Ground state of 16 particles with the inverse-cube repulsion 1/r³ on a cone

16 identical classical particles lie on the cone z = 0.5ρ, ρ ≤ 1 (ρ is the distance from the z axis). Each of the 120 pairs adds v = 1/r³, with r the straight-line distance. Enclose the lowest energy E₀ over all configurations.

Bounds, including the cost of any other n, are rounded outwards (lower ones down, upper ones up). Gaps come from the printed bounds.

The tangent in r² at r = 1.46 gives v ≥ 0.8033 − 0.22612r² (rounded outwards). All points lie in a ball of squared radius 1, so Σ_pairs r² ≤ 256, and E₀ ≥ 38. A regular 16-gon at ρ = 1 has the distances 0.39, 0.765, 1.111, 1.414, 1.663, 1.848, 1.962, 2. Unrounded, they give v = 16.83, 2.230, 0.7289, 0.3536, 0.2175, 0.1585, 0.1325, 0.1250, so E₀ ≤ 332.

The best of 600 numerical descents (point group Cs), with its particles grouped by place on the meridian, and with distances and energies from the unrounded positions:
particles | ρ | z | azimuths φ (°) | nearest r | Σv within
1 | 0 | 0 | – | 0.568 | 0
4 | 0.508 | 0.254 | 14 104 192 282 | 0.55 to 0.57 | 12.67
11 | 1 | 0.5 | 0 34 66 98 132 164 197 230 262 296 328 | 0.554 | 76.75
Pairs between rows add 21.77 (1 with 2), 7.87 (1 with 3), 68.19 (2 with 3). The total, verified and rounded up, gives E₀ ≤ 187.25.

Let K(x, x′) = Σ_m K_m(s, s′) cos m(φ − φ′), s being the place on the meridian. If each K_m is a positive semidefinite form in a few functions of s, then Σ_ij K, with i = j included, is a sum of squares. Subtracting it and sharing the one-body terms among the pairs gives E₀ ≥ 120 min [v − 2K(x, x′) + W(x) + W(x′)] with W = −K(x, x)/15. With functions adapted to the trial configuration above, a semidefinite program picks K at sampled positions, and the minimum is then bounded rigorously on small cells that cover all positions. Its dual, the relaxed optimum, is a pair distribution that no configuration need have. The table gives its (uncertified) particle count and mean z in zones cut midway between the rows above. Gaps are relative to 16a|v′(a)| = 282, with a = 0.554 the median nearest distance.
functions for m = 0, 1, … | relaxed optimum | lower bound | gap | seconds
3 2 1 1 | 1.03 at 0.01, 0.04 at 0.25, 14.93 at 0.5 | 99.9 | 31% | 7.2
4 2 2 2 1 1 | 0.07 at 0.03, 3.01 at 0.19, 12.92 at 0.5 | 153.4 | 12% | 7.6
5 4 3 3 2 2 1 1 1 | 0.36 at ≈0, 4.03 at 0.23, 11.61 at 0.5 | 184.14 | 1.1% | 8.2
8 6 5 4 4 3 3 3 2 2 1 1 1 | 1 at ≈0, 4 at 0.26, 11 at 0.5 | 186.74 | 0.18% | 8.6
10 8 7 7 6 5 5 5 4 4 3 3 2 2 2 1 1 1 1 | 0.99 at ≈0, 4.01 at 0.26, 11 at 0.5 | 186.94 | 0.11% | 11

A harmonic costs nothing on a thin ring where its own sum vanishes. On the trial's largest row, the unrounded angles give Σ_ij cos m(φ − φ′) = 0.0001, 1×10⁻⁵, 0.002, 0.03, 5×10⁻⁵, 0.0001, 0.09, 0.01, 0.0002, 0.01, 120.45, 0.02, 0.0006, 0.04 for m = 1 to 14. Of the best kernel's gap of 0.31 (with shares from unrounded values), 52% is the trial's Σ_ij K, led by m = 4 (35%) and m = 7 (9%). Passing from sampled positions to whole cells loses 33%, and the rest is pairs above the minimum.

The number n of particles with z < 0.125 is 1 in the trial and 0.99 in the best kernel's relaxed optimum. Once n is fixed, pairs with two, one or no particles there can have separate minima. For n = 1 a new kernel gives 15 × 1.913444 + 105 × 1.506842 ≥ 186.92. One more kernel is made for n = 0 and one for n = 2 to 16 together (51 s in all), and each n takes the best bound from any kernel, the earlier ones included:
n | E, at least
0 | 188.13
1 | 186.94
2 | 194.76
3 | 203.05
4 to 16 | 210.72
Every ground state thus has n = 1, and any other n costs at least 0.88 more. In all, 186.94 ≤ E₀ ≤ 187.25, a gap of 0.11% against the tangent's 53%.